Lower bounds from smaller clusters, for a biexciton with hole masses 5 and 1 and electron mass 1.5 in a plane

Four point charges move in a continuous plane, with H = Σ pᵢ²/2mᵢ + Σᵢ<ⱼ qᵢqⱼ/rᵢⱼ and ħ = 1. Particles 1 to 4 have charges +1, −1, −1, +1 and masses 5, 1.5, 1.5, 1. E is the bottom of the spectrum, at zero total momentum, with identical particles symmetric in space. Labels such as 12 name groups of particles. Bound E by splitting H.

Bounds are rounded outwards (lower ones down, upper ones up). Gaps, and percentages of them, come from the printed numbers.

If H is split into pieces, E is at least the sum of their ground energies. An attraction −g/r with kinetic energy νk²/2, where the momentum k is conjugate to the separation, has the ground energy −2g²/ν. An isolated pair has ν = 1/mᵢ + 1/mⱼ:
attracting pairs | g | ν | energy alone
12, 13 | 1 | 13/15 | −30/13
24, 34 | 1 | 5/3 | −1.2

Drop the repulsions (14, 23) and divide each particle's kinetic energy equally among its attractions. Rounded down, the pairs get ν₁₂ = ν₁₃ = 13/30; ν₂₄ = ν₃₄ = 5/6, so E ≥ −2[2 × 1/(13/30) + 2 × 1/(5/6)] ≥ −14.031. Better, particle 1 gives 0.5 to 12 and 0.5 to 13; 2 gives 0.8 to 12 and 0.2 to 24; 3 gives 0.8 to 13 and 0.2 to 34; 4 gives 0.5 to 24 and 0.5 to 34. Then ν₁₂ = ν₁₃ = ν₂₄ = ν₃₄ = 19/30, and E ≥ −2[4 × 1/(19/30)] ≥ −12.632.

At zero total momentum p₁ can be eliminated, and any combination Σcₙpₙ with cⱼ − cᵢ = 1 (and c₁ = 0) is conjugate to the separation of i and j. A semidefinite program picks
k₁₂ = p₂ + 0.184p₃ + 0.395p₄, ν₁₂ = 0.73
k₁₃ = 0.184p₂ + p₃ + 0.395p₄, ν₁₃ = 0.73
k₂₄ = −0.31p₂ + 0.108p₃ + 0.69p₄, ν₂₄ = 1.02
k₃₄ = 0.108p₂ − 0.31p₃ + 0.69p₄, ν₃₄ = 1.02
To three decimals, Σνk² is 0.865p₂² + 0.865p₃² + 1.199p₄² + 0.401p₂·p₃ + 0.398p₂·p₄ + 0.398p₃·p₄, and twice the kinetic energy is 0.867p₂² + 0.867p₃² + 1.2p₄² + 0.4p₂·p₃ + 0.4p₂·p₄ + 0.4p₃·p₄. Unrounded, the latter minus the former is positive semidefinite. So E ≥ −2[2 × 1/0.73 + 2 × 1/1.02] ≥ −9.402.

A triple can also keep part of a repulsion. Each takes a positive part of the kinetic form, which fixes its three ν (rounded here, with their shares of the isolated values; the rest of each is spent in triples that lack that pair). Its energy is at least inf (hφ)/φ for its Hamiltonian h and any φ > 0 (Barta). Here log φ is a polynomial of 255 terms in compactified distances, and Bernstein expansions verify the infimum. With optimized shares:
123: potential −0.66/r₁₂ − 0.66/r₁₃ + 0.79/r₂₃, with ν₁₂ = 0.5082 (59%), ν₁₃ = 0.5082 (59%), ν₂₃ = 0.3889 (29%). Its pair 12 alone would have −1.714, and the triple is above −1.7796.
124 (and likewise 134): potential −0.34/r₁₂ − 0.72/r₂₄ + 0.5/r₁₄, with ν₁₂ = 0.3333 (38%), ν₂₄ = 0.9648 (58%), ν₁₄ = 0.2446 (20%). Its pair 24 alone would have −1.075, and the triple is above −1.0934.
234: potential −0.28/r₂₄ − 0.28/r₃₄ + 0.21/r₂₃, with ν₂₄ = 0.4576 (27%), ν₃₄ = 0.4576 (27%), ν₂₃ = 0.0362 (2.7%). Its pair 24 alone would have −0.3427, and the triple is above −0.5116.
So E ≥ −1.7796 − 2 × 1.0934 − 0.5116 ≥ −4.478.

From above, 200 correlated Gaussians give E ≤ −3.855, in ball arithmetic. Relative to that energy:
pieces | E ≥ | gap | seconds
pairs, equal shares | −14.031 | 264% | –
pairs, tuned shares | −12.632 | 228% | –
pairs, mixed momenta | −9.402 | 144% | 0.02
triples | −4.478 | 16% | 150
Thus −4.478 ≤ E ≤ −3.855, from the row for triples. Triples close 89% of the gap that pairs leave.

The rest is uncertified. The triples' own trial energies add up to −4.413, so up to about 10% of their gap comes from bounding them, and the rest from the splitting. With the repulsions dropped, the best triples would give about −9.03. In the Gaussian state the repulsion is 1.43 (14) and 1.56 (23), or 54% of the pairs' gap of 5.547. Each triple's mean in that state exceeds its bound. The last column is the loss, relative to |E|, of the best splitting without that triple and its copies.
triple | mean | excess, over all copies | loss without it
123 | −1.6166 | 0.1630 | 22%
124 (×2) | −0.9247 | 0.3374 | 49%
234 | −0.3893 | 0.1223 | 5.7%

The relaxations' optimal ⟨1/r⟩, beside the Gaussian state's:
pairs | coupling | pairs' optimum | triples' optimum | Gaussians
12, 13 | −1 | 5.48 | 3.4 | 3.37
14 | +1 | dropped | 1.3 | 1.43
23 | +1 | dropped | 1.2 | 1.56
24, 34 | −1 | 3.92 | 2.3 | 1.99